A Delsarte–Yudin test of the cross-polytope in 4 dimensions as a ground state of 1/r³ on S³

N = 8 classical particles lie on the unit sphere in ℝ⁴, and r is the chord between two. The energy E sums 1/r³ over all 28 pairs, and E₀ is its minimum. The candidate is the vectors in ℝ⁴ with 1 entry ±1 and any others 0, normalized.

Bounds are rounded outwards (lower ones down, upper ones up).

A vector that shares j nonzero positions with a given one, i of them with the opposite sign, can be chosen in C(1, j) C(j, i) C(3, 1 − j) 2^(1 − j) ways, and the inner product is j − 2i.

With t = x·y = 1 − r²/2, a pair has f(t) = 1/(2 − 2t)^(3/2). The zonal polynomials of S³ are P₁ = t, P₂ = (4t² − 1)/3, P₃ = 2t³ − t, P₄ = (16t⁴ − 12t² + 1)/5, … Decimals are calculated from unrounded values, and then rounded.
t | partners n | f | P₂ | P₃ | P₄
−1 | 1 | 0.125 | 1 | −1 | 1
0 | 6 | 0.35355339 | −1/3 | 0 | 1/5
So E/N = ½ Σ n f = 1.1231602. The candidate's structure factors S_k = 1 + Σ n P_k are S₁ = 0, S₂ = 0, S₃ = 0, S₄ = 16/5, so it's a 3-design. Any configuration's S_k are sums of squares, and for h = Σ c_k P_k,
2E/N = 8c₀ − h(1) + Σ n (f − h) + Σ_(k≥1) c_k S_k.
A bound needs h ≤ f and c₁, c₂, … ≥ 0.

Equality needs h to touch f at each of the candidate's values of t, tangentially except at −1. That takes degree 2, which the design's strength covers. The divided differences of f at −1, 0, 0 are
order 0: 0.125, 0.35355339, 0.35355339
order 1: 0.22855339, 0.53033009
order 2: 0.3017767
Newton's products expand as
t + 1 = 1 + P₁
(t + 1)t = 1/4 + P₁ + (3/4) P₂
So h = 0.42899756 + 0.53033009 P₁ + 0.22633252 P₂. The slack f − h = (t + 1)t² f⁽³⁾(ξ)/6 is nonnegative, like every derivative of f.

Hence E₀/N ≥ (8c₀ − h(1))/2 ≈ (8 × 0.42899756 − 1.1856602)/2. Both slack sums vanish exactly on the candidate, so it is a ground state, and 1.12316 ≤ E₀/N ≤ 1.12317. Newton's products have no negative coefficient on P₁, P₂, …, so the proof works for every f with nonnegative derivatives: the candidate is universally optimal in Cohn and Kumar's sense.

Lower degrees give 1.01 (degree 1, contacts at −0.143).